Stability against breakup of an exciton on a neutral donor with hole mass 10 and electron masses 2 and 1

Four point charges move in continuous three-dimensional space, with H = Σ pᵢ²/2mᵢ + Σᵢ<ⱼ qᵢqⱼ/rᵢⱼ and ħ = 1. Particles 1 to 4 have charges +1, +1, −1, −1 and masses ∞, 10, 2, 1. E is the bottom of the spectrum. Labels such as 13 name groups of particles. Is there a bound state, and by how much?

All bounds are rounded outwards (lower ones down, upper ones up), with T and the required −V rounded up. Percentages come from the printed numbers and, except the first trial function's, are rounded down.

By the HVZ theorem the continuum starts at the lowest breakup into two fragments. A trial energy proves binding only against lower bounds on those. A fragment with no attraction counts as 0, and a pair with attraction −g/r and ν = 1/mᵢ + 1/mⱼ has −g²/(2ν). Triples are bounded below by a verified local energy (Barta) or by their pairs. Upper bounds come from Gaussians or from their own breakups. Rounded outwards:
13: g = 1, ν = 0.5, energy −1
14: g = 1, ν = 1, energy −0.5
23: g = 1, ν = 0.6, energy [−0.83334, −0.83333]
24: g = 1, ν = 1.1, energy [−0.45455, −0.45454]
123: [−1.03731, −1.03338], at least 3.3% below its pair 13
124: [−0.54142, −0.54008], at least 8.0% below its pair 14
134: [−1.00163, −1.00000], not shown to be below its pair 13
234: [−0.83481, −0.83333], not shown to be below its pair 23

The breakups are:
fragments | their charges | energy
13 + 24 | 0, 0 | [−1.45455, −1.45454]
14 + 23 | 0, 0 | [−1.33334, −1.33333]
123 + 4 | +1, −1 | [−1.03731, −1.03338]
134 + 2 | −1, +1 | [−1.00163, −1.00000]
234 + 1 | −1, +1 | [−0.83481, −0.83333]
124 + 3 | +1, −1 | [−0.54142, −0.54008]
12 + 34 | +2, −2 | 0
The lowest is 13 + 24.

A first trial function is exp(−Σ aᵢⱼrᵢⱼ²), with a₁₃ = 1.1, a₁₄ = 0.0019, a₂₃ = 0.0053, a₂₄ = 0.23 and the rest zero. Its kinetic energy is (3/2)Σaν ≈ (3/2)(1.1 × 0.5 + 0.0019 × 1 + 0.0053 × 0.6 + 0.23 × 1.1) ≈ 1.212. Each ⟨1/r⟩ is √(8/(πΩ)), where Ω is the pair's resistance in a network of conductances aᵢⱼ: Ω₁₂ = 139.7, Ω₁₃ = 0.9079, Ω₁₄ = 141.7, Ω₂₃ = 139.3, Ω₂₄ = 4.322, Ω₃₄ = 141.3. The potential energy is 0.1350 − 1.675 − 0.1341 − 0.1352 − 0.7676 + 0.1342 ≈ −2.443. The total, about −1.231, is 15% short of −1.45455.

Sums of such Gaussians, with every aᵢⱼ locally optimized as a random search adds terms, under a growing cap on their widths, give in ball arithmetic the upper bounds U. Margins are relative, and rounded down.
Gaussians | U | margin below −1.45455 | seconds
1 | −1.233 | −15.3% | 0.06
3 | −1.408 | −3.21% | 0.2
8 | −1.447 | −0.520% | 0.7
20 | −1.51288 | 4.01% | 1.6
60 | −1.52460 | 4.81% | 3.2
200 | −1.52593 | 4.90% | 11

U first passes −1.45455 with 20 Gaussians. The system is bound, by at least 0.0713. A separate splitting of H into triples gives E ≥ −1.8463, so the binding energy is at most 0.392.

In the last trial state (⟨1/r⟩ is rounded so as to raise the energy, and ⟨r⟩ is uncertified):
pairs | qᵢqⱼ | ⟨1/r⟩ | ⟨r⟩ | ⟨r⟩ of the pair alone
12 | +1 | 0.80576 | 1.44 | –
13 | −1 | 1.7044 | 0.910 | 0.750
14 | −1 | 0.80210 | 1.81 | 1.50
23 | −1 | 1.1334 | 1.33 | 0.900
24 | −1 | 0.86245 | 1.69 | 1.65
34 | +1 | 0.64486 | 2.03 | –
Its potential energy is thus V ≤ −3.0517, and its kinetic energy is found to be T ≤ 1.1618/m₂ + 1.8724/m₃ + 0.47358/m₄. For other masses the same state, best dilated, gives E ≤ −V²/(4T). That proves binding if it's below each breakup whose fragments don't have opposite charges, since a 1/r tail binds any that do. For example:
change | T | E ≤ | those breakups ≥ | verdict
m₂ × 0.5 | 1.6422 | −1.4177 | −1.4167 (13 + 24) | bound
m₂ × 0.9 | 1.5389 | −1.5129 | −1.4500 (13 + 24) | bound
m₂ × 1.1 | 1.5154 | −1.5363 | −1.4584 (13 + 24) | bound
m₂ × 2 | 1.4679 | −1.5860 | −1.4762 (13 + 24) | bound
m₃ × 0.5 | 2.4622 | −0.9455 | −0.9546 (13 + 24) | undecided
m₃ × 0.9 | 1.6300 | −1.4283 | −1.3546 (13 + 24) | bound
m₃ × 1.1 | 1.4409 | −1.6158 | −1.5546 (13 + 24) | bound
m₃ × 2 | 1.0579 | −2.2007 | −2.4546 (13 + 24) | undecided
m₄ × 0.5 | 1.9996 | −1.1643 | −1.2381 (13 + 24) | undecided
m₄ × 0.9 | 1.5786 | −1.4748 | −1.4129 (13 + 24) | bound
m₄ × 1.1 | 1.4830 | −1.5699 | −1.4955 (13 + 24) | bound
m₄ × 2 | 1.2892 | −1.8059 | −1.8334 (13 + 24) | undecided
At the original masses it's enough that −V ≥ 2.9797 > √(4 × 1.5260 × 1.45455). The repulsions add up to at most 1.451 and can only raise thresholds, so they could all be 4.9% stronger.

Suppose that only one level of the trial state's symmetry lay below ρ = −1.45455, which isn't proved. With the state's variance of 0.0946 and ρ − U ≥ 0.0713, Temple's inequality would give E ≥ −1.525936 − 0.0946/0.0713 ≥ −2.86, no better than −1.8463. A further calculation, which weights the residual by the inverse kinetic energy (Lehmann and Goerisch), would give −1.52987. Without the hypothesis, this shows only that some level lies between that value and ρ.